24 particles with the Coulomb repulsion 1/r in a periodic 3D cell

24 identical classical particles lie in a periodic cell of volume 24, which is a 1 : 1 : √2 box. They and their images interact by v(r) = 1/r, in a uniform neutralizing background. Enclose e₀, the least value of the energy per particle e.

Bounds are rounded outwards (lower ones down, upper ones up). Gaps come from the printed bounds.

The edges are 2.57, 2.57, 3.634, and the wave exp(2πik·x) with indices (n₁ n₂ n₃) has k² = q/13.208, where q = 2n₁² + 2n₂² + n₃². Take Ewald's split v = s + w with s = erfc(√π r)/r, and let a hat denote the Fourier transform. Then e = b + ½ Σ s(r) + ½ Σ m ŵ(k). The first sum is over a particle's partners and images, averaged over particles, and the second over k ≠ 0, with m = |Σ exp(2πik·x)|²/576. The constant is b = [−ŝ(0) − w(0)]/2 = −1.5. Both sums are nonnegative, and a particle's own images give 9.21×10⁻¹¹, so e₀ ≥ −1.5000.

A Bravais lattice fits if its reciprocal basis has integer indices with determinant ±24. The best found are:
basis | q | first three r (partners) | ½ Σ s | ½ Σ m ŵ | e, at most
(2 −2 0) (2 0 3) (2 0 −3) | 16, 17, 17 | 1.092 (8), 1.211 (2), 1.285 (4) | 0.026698 | 0.029193 | −1.44410
(1 −2 −2) (1 2 −2) (1 0 4) | 14, 14, 18 | 1.049 (2), 1.113 (8), 1.285 (2) | 0.028318 | 0.032225 | −1.43945
(1 1 3) (2 0 −3) (0 2 −3) | 13, 17, 17 | 1.06 (4), 1.092 (4), 1.211 (2) | 0.02919 | 0.03313 | −1.43768
(1 −2 2) (2 −1 −2) (2 2 0) | 14, 14, 16 | 1.016 (2), 1.092 (4), 1.183 (4) | 0.02931 | 0.03305 | −1.43764
None of 304 numerical descents beats the first.

Following Delsarte and Yudin, move a function g(x) = Σ g_k cos(2πk·x)/24 from the first sum to the second. Both stay nonnegative if g lies below s summed over images and g_k ≥ −ŵ(k), and the bound rises by [g₀ − g(0)]/2. Linear programs find g, and Taylor bounds on boxes prove the inequality. Gaps are relative to the 0.0559 between b and the upper bound. Unused waves have g_k = 0, so their ½ Σ m ŵ is dropped, which is listed for the best trial on the same scale. The relaxed (dual) optimum can give an unused wave an impossible m ≤ −0.002, and the first with k² < 5.5 is named.
q up to | waves | lower bound | gap | dropped | violated | seconds
4 | 20 | −1.4971 | 95% | 52% | m(1 1 1) = −0.51 | 0.4
9 | 58 | −1.4789 | 62% | 52% | m(2 1 0) = −0.30 | 0.5
16 | 128 | −1.4718 | 50% | 31% | m(1 1 4) = −0.11 | 0.8
32 | 370 | −1.44532 | 2.2% | under 0.1% | m(2 0 5) = −0.010 | 0.8 (second of two passes)
48 | 680 | −1.44440 | 0.54% | under 0.1% | m(0 0 7) = −0.059 | 3.9
64 | 1060 | −1.44436 | 0.47% | under 0.1% | m(1 0 8) = −0.031 | 8.4
So −1.44436 ≤ e₀ ≤ −1.44410.

Some waves of the best certificate, with m averaged over those related by symmetry (uncertified; 0 means zero within the solvers' tolerance):
indices | number | q | k | ŵ | ŵ + g_k | m, relaxed | m, trial
(0 0 1) | 2 | 1 | 0.275 | 3.31 | 3.32 | 0 | 0
(1 0 0) | 4 | 2 | 0.389 | 1.31 | 1.30 | 0 | 0
(1 0 1) | 8 | 3 | 0.477 | 0.687 | 0.672 | 0 | 0
(2 1 0) | 8 | 10 | 0.870 | 0.0390 | 0.0157 | 0 | 0
(1 0 3) | 8 | 11 | 0.913 | 0.0279 | 0.0102 | 0 | 0
(2 1 1) | 16 | 11 | 0.913 | 0.0279 | 0.00754 | 0 | 0
(2 0 2) | 8 | 12 | 0.953 | 0.0202 | 0.0035 | 0 | 0
(1 1 3) | 8 | 13 | 0.992 | 0.0147 | 0.0010 | 0 | 0
(2 1 2) | 16 | 14 | 1.030 | 0.0107 | 0 | 0.047 | 0
(0 0 4) | 2 | 16 | 1.101 | 0.00584 | 0 | 0.069 | 0
(2 2 0) | 4 | 16 | 1.101 | 0.00584 | 0 | 0.70 | 1
(2 0 3) | 8 | 17 | 1.135 | 0.00434 | 0 | 0.73 | 1
(2 2 1) | 8 | 17 | 1.135 | 0.00434 | 0 | 0.044 | 0
(1 0 4) | 8 | 18 | 1.167 | 0.00323 | 0 | 0.077 | 0
(3 0 0) | 4 | 18 | 1.167 | 0.00323 | 0 | 0.0025 | 0
(2 1 3) | 16 | 19 | 1.199 | 0.00241 | 0 | 0.019 | 0
(3 0 1) | 8 | 19 | 1.199 | 0.00241 | 0 | 0.087 | 0
(1 1 4) | 8 | 20 | 1.231 | 0.00181 | 0 | 0.0055 | 0
(2 2 2) | 8 | 20 | 1.231 | 0.00181 | 0 | 0.025 | 0
(3 1 0) | 8 | 20 | 1.231 | 0.00181 | 0 | 0.087 | 0
Over all waves, and from unrounded values, the trial's ½ Σ (ŵ + g_k) m is under 1% of the gap, and its pairs' s − g is the rest.

The infinite bcc crystal has e = −1.44423. That lies within the enclosure, so no frustration is proved.